Second-order bounds on the dipole moment μ_z of hydrogen selenide

Hydrogen selenide, H₂Se, lies in the yz plane, with z pointing from Se along the bisector of its two equal bonds. It has Se–H = 1.48 Å and ∠HSeH = 91°. Ĥ is the Coulomb Hamiltonian of 8 electrons (28 more are frozen) in 6 orbitals: 8a₁² 4b₂² 9a₁² 4b₁² of Hartree–Fock (RHF) in cc-pVDZ, and the 2 virtual combinations closest to the STO-3G space. Its rounded integrals define a finite-basis problem, not the continuum one. Energies are in Eh, with totals counted from E(RHF) = −2400.971 Eh. The Fock levels are 8a₁ −0.925 (77% on Se), 4b₂ −0.547 (53% on H), 9a₁ −0.474 (76% on Se), 4b₁ −0.356 (100% on Se), 5b₂ 0.288 (52% on Se) and 10a₁ 0.380 (54% on H). Percentages are uncertified weights of orbitals on sets of like atoms and, below, of vectors in excitations i → a of the RHF determinant (only the largest are listed).

ψ is the lowest of 37 ¹A₁ states (in C₂v), and A is the dipole moment μ_z, Σqz over all charges q, about the centre of nuclear charge (in D). Operators are projected on these states. Enclose ⟨A⟩ in ψ with a width quadratic in the error of the trial states φ: the normalized Møller–Plesset wavefunctions through a given order. A sharp floor under the second level may be used. Bounds are rounded outwards. Widths are taken from the printed bounds; other table entries, intermediate steps and diagnostics use unrounded values.

As exceptions, shares of the width and ratios quoted in the text come from the printed numbers. The bound s on the sine of φ's angle to ψ is rounded up.

The one-electron matrix of A has the rounded eigenvalues −5.14, −4.83, −2.27, 0.15, 0.57, 3.14, and the frozen electrons add 7.73. Filling the unrounded ones from either end with 4 pairs gives A₋ = −16.5 ≤ A ≤ A₊ = 11. The second ¹A₁ level (50% 9a₁ → 10a₁), rounded down, is β = 0.479. A verified Cholesky factorization of Ĥ − β plus a rank-one term proves that only ψ lies below it (this step needs the whole matrix, and is not timed below). Let E and a be the means in φ, r = (Ĥ − E)φ, σ = ‖r‖ and f = (A − a)φ. By Temple and Eckart, the sine of φ's angle to ψ is at most s = σ/√(σ² + (β − E)²).

For x ⊥ φ, subtracting [Ĥ, |x⟩⟨φ| − |φ⟩⟨x|] from A leaves ⟨A⟩ unchanged since ψ is an eigenstate (the hypervirial theorem). In φ, the mean becomes a′ = a − 2⟨r, x⟩ and the spread ρ = ‖f − Kx‖, where K is Ĥ − E projected off φ. Splitting ψ along and across φ then puts ⟨A⟩ between a′ ∓ 2sρ + s²(A∓ − a′ ∓ 2σ‖x‖), and solving Kx ≈ f removes the term linear in s.

Order 3 has E = −0.0346 and σ = 0.01250, so s = 0.01250/√(0.01250² + 0.5136²) ≈ 0.0244. It has a = 0.8392, ‖f‖ = 4.457 and ⟨r, f⟩ = 0.00398. On f, K has mean 0.65065 and root mean square 0.65357, so the best multiple is x = (0.65065/0.65357²) f = 1.52 f, with ρ = 4.457×√(1 − (0.65065/0.65357)²) ≈ 0.42. With x minimizing ρ among m vectors f, Kf, …:
m | ms | ρ | ‖x‖ | a′ | 2sρ | lower | upper
0 | – | 4.46 | 0 | 0.8392 | 0.217 | 0.61 | 1.07
1 | 0.1 | 0.420 | 6.79 | 0.8271 | 0.0205 | 0.796 | 0.854
2 | 0.3 | 0.0940 | 6.89 | 0.8229 | 0.00457 | 0.807 | 0.834
4 | 0.5 | 0.0158 | 6.90 | 0.8222 | 0.000771 | 0.811 | 0.830
8 | 0.8 | 0.000485 | 6.90 | 0.8222 | 2.36×10⁻⁵ | 0.811 | 0.829

At m = 4 the bounds are 0.8222 − 0.000771 − 0.000592×(17.32 + 0.17) and 0.8222 + 0.000771 + 0.000592×(10.18 + 0.17). The two terms in ρ are then 8.1% of the width, against 94% at m = 0. The last x is 53% 4b₂ → 5b₂ and 44% 9a₁ → 10a₁, and its largest contributions to a′ − a are −0.014 (9a₁ → 10a₁), −0.0047 (4b₂ 9a₁ → 5b₂ 10a₁) and 0.0037 (4b₂ → 5b₂).

Diagonalization gives 0.82209, from which these errors are counted. Each row uses the first m within 15% of its best width, and the last column divides its width by 0.110, the distance from RHF's 0.932 to the uncertified true 0.822 (A₋ or A₊ marks a bound no better than that):
φ | dimension | σ | s | error of a | of the last a′ | width at m = 0 | m used | lower | upper | relative width
RHF | 1 | 0.203 | 0.390 | 0.11 | −0.00081 | 13 | 2 | −2.6 | 3.2 | 53
order 1 | 18 | 0.0723 | 0.141 | 0.098 | −0.0018 | 3.3 | 4 | 0.44 | 1.05 | 5.5
order 2 | 37 | 0.0294 | 0.0572 | 0.042 | 0.00018 | 1.3 | 4 | 0.762 | 0.859 | 0.88
order 3 | 37 | 0.0125 | 0.0244 | 0.017 | 0.00011 | 0.46 | 4 | 0.811 | 0.830 | 0.17
order 4 | 37 | 0.00540 | 0.0106 | 0.0070 | 3.0×10⁻⁵ | 0.20 | 8 | 0.8201 | 0.8233 | 0.029
order 6 | 37 | 0.00101 | 0.00197 | 0.0011 | 1.5×10⁻⁶ | 0.036 | 8 | 0.82202 | 0.82214 | 0.0011

From order 1 to order 6, s falls 72-fold, the plain width 92-fold and the corrected one 5100-fold. The RHF value, 0.932234, is first excluded by order 2, and order 6 proves that correlation in this space lowers ⟨A⟩ by 0.11009 to 0.11022 D. ⟨A⟩ is positive, as order 1 is the first to prove. Of the uncertified shift, −0.110, changes of occupation (chiefly 8a₁ −0.006, 4b₂ −0.031, 9a₁ −0.024, 5b₂ +0.034 and 10a₁ +0.027) supply −0.066. The other −0.044 is off-diagonal, A_pq times the density matrix, with its largest terms from 9a₁–10a₁ (2×2.32×(−0.0202) ≈ −0.094) and 8a₁–9a₁ (2×3.03×0.00787 ≈ 0.048).

Changing ∠HSeH from 91°, with new orbitals, order 6 gives:
∠HSeH | RHF | range | s | m | ρ | a′ | lower | upper
120° | 1.14 | [−13.9, 7.6] | 0.0029 | 8 | 0.0012 | 1.01888 | 1.01874 | 1.01894
140° | 1.25 | [−11.7, 5.7] | 0.0055 | 8 | 0.0030 | 1.13226 | 1.13184 | 1.13244
160° | 1.14 | [−9.2, 5.5] | 0.017 | 8 | 0.0079 | 1.1226 | 1.1193 | 1.1241

So ⟨A⟩ is higher at 140° than at any other value shown.